24 strictly correlated electrons in a harmonic dot

In the continuous plane, 24 electrons have the angle-averaged density ρ of oscillator orbitals of unit length. By radial nodes and angular momentum, the occupations are 2 in (0, 0), 4 in (0, 1), 4 in (0, 2), 2 in (1, 0), 4 in (0, 3), 4 in (1, 1) and 4 in (0, 4). Pairs at distance d repel with w = 1/d. V is the least mean repulsion of any plan, a joint distribution of the 24 positions with density ρ.

Bounds on V are rounded outwards (lower ones down, upper ones up), and percentages come from the printed numbers unless stated otherwise.

A first bound uses only ∫r²ρ = 2·1 + 4·2 + 4·3 + 2·3 + 4·4 + 4·4 + 4·5 = 80. As Σ_{i<j} d² = 24Σ|r_i|² − |Σr_i|², the mean d² of the 276 pairs is at most (2/23)·80 ≈ 6.96, and since w is falling and convex in d², V is at least 276 times w at that d²: V ≥ 104.

Upper bounds. The mean number N(r) within r is 1, 2, … at r = 0.482, 0.673, 0.825, 0.960, 1.08, 1.20, 1.30, 1.40, 1.49, 1.58, 1.66, 1.73, 1.81, 1.88, 1.95, 2.03, 2.10, 2.18, 2.27, 2.36, 2.48, 2.62, 2.83. Cut ρ into 2400 thin annuli of equal weight, deal them into 100 equally likely configurations, optimize each one's angles and rotate it at random. Placing electrons at N(r) = t, 1 + t, 2 + t, … for 0 < t < 1 gives V ≤ 142.976, the zigzag t, 2 − t, 2 + t, 4 − t, 4 + t, … gives 142.921, and annealing the deal gives 142.719 (15 s).

Lower bounds. Suppose w ≥ g = u(r) + u(r′) + Σ_{l≤L} K_l(r, r′) cos lθ at all radii and mutual angles θ, where each kernel K_l is positive semidefinite. Summed over all pairs and self-pairs, its term is a sum of squared multipole moments, which average at least those of ρ (zero for l > 0). So V ≥ 23∫ρu + ½∬ρρK₀ − ½Σ∫ρK_l(r, r). A semidefinite program finds g in 22 radial splines, and interval arithmetic checks it everywhere, lowering it slightly where needed. Gaps to the best plan are relative to its repulsion:
L | unknowns | V ≥ | gap | time | g at r = r′ = 1.7
0 | 253 | 89.993 | 37% | 5 s | 0.294
1 | 506 | 117.886 | 17% | 9 s | 0.416 + 0.194 cos θ
2 | 759 | 129.886 | 9.0% | 9 s | 0.489 + 0.302 cos θ + 0.107 cos 2θ
3 | 1012 | 135.869 | 4.8% | 13 s | 0.539 + 0.375 cos θ + 0.167 cos 2θ + 0.063 cos 3θ
4 | 1265 | 139.047 | 2.6% | 14 s | 0.577 + 0.435 cos θ + 0.220 cos 2θ + 0.107 cos 3θ + 0.040 cos 4θ
6 | 1771 | 141.721 | 0.70% | 22 s | 0.627 + 0.519 cos θ + 0.290 cos 2θ + 0.167 cos 3θ + 0.092 cos 4θ + 0.045 cos 5θ + 0.017 cos 6θ
8 | 2277 | 142.479 | 0.17% | 32 s | 0.654 + 0.566 cos θ + 0.331 cos 2θ + 0.201 cos 3θ + 0.121 cos 4θ + 0.070 cos 5θ + 0.037 cos 6θ + 0.018 cos 7θ + 0.006 cos 8θ
12 | 3289 | 142.608 | 0.078% | 59 s | 0.665 + 0.585 cos θ + 0.348 cos 2θ + 0.217 cos 3θ + 0.135 cos 4θ + 0.082 cos 5θ + 0.047 cos 6θ + 0.025 cos 7θ + 0.012 cos 8θ + 0.005 cos 9θ + 0.002 cos 10θ
Terms of g under 0.0005 in size are left out.

So 142.608 ≤ V ≤ 142.719. What follows is uncertified. In the best plan, multipole fluctuations account for 2% of the unrounded gap (l = 0), 3% (l = 1), 4% (l = 2), 4% (l = 3), 3% (l = 4) and 3% (l = 6). The rest is any other l, w − g on the plan's pairs, and discretization.

The bound's derivative approximates the Kantorovich potential v = δV/δρ; a trap −v would balance the repulsion. The last three columns are averages over the best plan, for an electron at r and for the count within r:
r | N(r) | ρ | v − v(3.2) | r² × outward force | distance to nearest neighbour | count's variance
0.22 | 0.20 | 1.3 | 8.59 | 0.02 | 0.90 | 0.2
0.38 | 0.61 | 1.4 | 8.48 | 0.12 | 0.87 | 0.2
0.84 | 3.11 | 1.4 | 7.85 | 1.31 | 0.88 | 0.3
1.2 | 6.01 | 1.2 | 7.06 | 3.67 | 0.90 | 0.9
1.4 | 7.97 | 1.2 | 6.50 | 5.83 | 0.89 | 0.8
1.6 | 10.27 | 1.2 | 5.86 | 8.88 | 0.91 | 0.9
1.8 | 12.90 | 1.2 | 5.12 | 12.76 | 0.95 | 0.6
2 | 15.65 | 1.1 | 4.29 | 17.06 | 0.95 | 1.2
2.2 | 18.22 | 0.86 | 3.43 | 20.62 | 0.99 | 0.7
2.5 | 21.20 | 0.49 | 2.21 | 23.95 | 1.1 | 1.3
3 | 23.48 | 0.11 | 0.537 | 25.85 | 1.3 | 0.2
3.2 | 23.78 | 0.050 | 0 | 25.81 | 1.5 | 0.2

How closely the rounded series for g follow w at r = r′ = 1.7 (rounded and not yet lowered, they can slightly exceed it):
θ | w | L = 1 | L = 2 | L = 4 | L = 12
15° | 2.253 | 0.603 | 0.873 | 1.283 | 1.756
30° | 1.136 | 0.584 | 0.804 | 1.044 | 1.133
45° | 0.769 | 0.553 | 0.703 | 0.769 | 0.765
60° | 0.588 | 0.513 | 0.587 | 0.558 | 0.588
75° | 0.483 | 0.466 | 0.474 | 0.443 | 0.483
90° | 0.416 | 0.416 | 0.382 | 0.397 | 0.415
105° | 0.371 | 0.366 | 0.318 | 0.370 | 0.370
120° | 0.340 | 0.319 | 0.285 | 0.337 | 0.340
150° | 0.304 | 0.248 | 0.281 | 0.290 | 0.306
180° | 0.294 | 0.222 | 0.294 | 0.295 | 0.295

Each program's dual is a relaxed pair distribution. In any plan 24 + 2⟨Σ_{i<j} cos lθ⟩ is a mean square, but these distributions need to keep it nonnegative only for l ≤ L:
l | L = 1 | L = 2 | L = 4 | L = 12 | plan
1 | 0.1 | 0.2 | 0.1 | 0.2 | 0.1
2 | −520 | 0.2 | 0.7 | 0.3 | 0.2
3 | 91 | −506 | 1.6 | 1.2 | 0.6
4 | 551 | 108 | 1.6 | 7 | 5
5 | −85 | 68 | −446 | 3 | 5
6 | −475 | 510 | 134 | 1.5 | 1.4